O(2) quantum rotors on the lattice of corner-sharing octahedra

Each site of the infinite lattice of corner-sharing octahedra (the anion sites of a cubic perovskite) has a unit vector n with 2 components, whose squared angular momentum L² has levels l². A site has 8 neighbours.
H = ½ Σ L_i² − ¼ Σ_⟨ij⟩ n_i·n_j.
Bound the ground-state energy per site, e.

Bounds are rounded outwards (lower ones down, upper ones up). Gaps come from the printed bounds.

Write the coupling as −n·γn, where the matrix γ has 1/8 on bonds. Then −1 ≤ γ ≤ 1, and dropping L² gives e ≥ −1. Next give each bond the share |γ_ij| of its ends' kinetic energy. Its ground state is rotation invariant, and there it is |γ_ij| times the pendulum L² − 2 cos θ, with cos θ = n_i·n_j, which is tridiagonal on the zonal harmonics C_l, since cos θ C_l = ½(C_(l+1) + C_|l−1|). Its off-diagonal entries are negative, so putting any positive numbers in place of the C_l bounds it by the least ratio of a row's value to its C_l. Successive ratios C_l/C_(l−1) = 0.535, 0.202, 0.111, 1, 1, … give at least −1.072. The shares add up to ½ per site, so e ≥ −0.536.

Completing a square gives L_i² ≥ div F_i − F_i² for any tangent field F_i. For a matrix B = b(γ), let F_i be the part of (Bn)_i tangent to the sphere, and s = n_i·(Bn)_i. Then L_i² ≥ B_ii − s + s² − (Bn)_i², and s² − s ≥ −1/4. What is left of H is a quadratic form in unit vectors, which its extreme eigenvalue bounds, so
e ≥ ½ tr b − 1/8 − ½ max(b² + 2γ),
with the trace taken per site and the maximum over −1 ≤ γ ≤ 1. Closed walks give tr γ² = 8/8² = 1/8, tr γ³ = 16/8³ = 1/32, tr γ⁴ = 168/8⁴, tr γ⁵ = 720/8⁵ and tr γ⁶ = 5408/8⁶, while tr γ = 0.
b = 1.152 − 0.868γ has tr b = 1.152 and b² + 2γ = 1.327104 + 0.000128γ + 0.753424γ² ≤ 2.0807, so e ≥ −0.590.
b = 1.41 − 0.801γ − 0.533γ² has tr b ≈ 1.34338 and b² + 2γ = 1.9881 − 0.25882γ − 0.861459γ² + 0.853866γ³ + 0.284089γ⁴ ≤ 2.0058, so e ≥ −0.457.
b = 1.415 − 0.722γ − 0.387γ² − 0.25γ³ has tr b ≈ 1.35881 and b² + 2γ = 2.002225 − 0.04326γ − 0.573926γ² − 0.148672γ³ + 0.510769γ⁴ + 0.1935γ⁵ + 0.0625γ⁶ ≤ 2.0032, so e ≥ −0.448.
The spherical model's b = √(2 − 2γ) has tr b ≥ 1.3841 by Gauss quadrature, so e ≥ −0.433, which is the spin-wave energy less 1/8.

From above, independent rotors with |ψ|² = exp(κ cos θ) have ⟨cos θ⟩ = m(κ) = I₁(κ)/I₀(κ) and energy (1/8)κm − m². At κ = 2.9, m = 0.8023 and e ≤ −0.352. If |ψ|² is the distribution of the directions of correlated Gaussian vectors, the bound is only −0.178.

The table collects the lower bounds, by the degree of b. Gaps to −0.352 are relative to the best trial state's |e|, 0.352.
method | e ≥ | gap | seconds
single bonds | −0.536 | 52% | –
degree 1 | −0.590 | 68% | 0.003
degree 2 | −0.457 | 30% | 0.005
degree 3 | −0.448 | 27% | 0.007
degree 5 | −0.437 | 24% | 0.009
degree 8 | −0.434 | 23% | 0.04
square root | −0.433 | 23% | 0.07
So −0.433 ≤ e ≤ −0.352. Second-order perturbation theory gives −(4 × 1/16)/2 ≈ −0.125, above a trial state. Spin waves give −1 + 1/2 × 1.384 ≈ −0.31, above a trial state.

With N components, the coupling scaled as N(N − 1), and the better lower bound's gap relative to the size of the upper bound:
N | factor | e ≥ (bonds) | e ≥ (square root) | e ≤ | state | gap
3 | 3 | −1.531 | −1.103 | −0.943 | product | 17%
5 | 10 | −4.93 | −3.25 | −2.86 | product | 14%
9 | 36 | −17.32 | −10.78 | −9.69 | product | 11%
16 | 120 | −57.00 | −34.41 | −31.27 | product | 10%
32 | 496 | −233.72 | −138.30 | −131.50 | Gaussian | 5.2%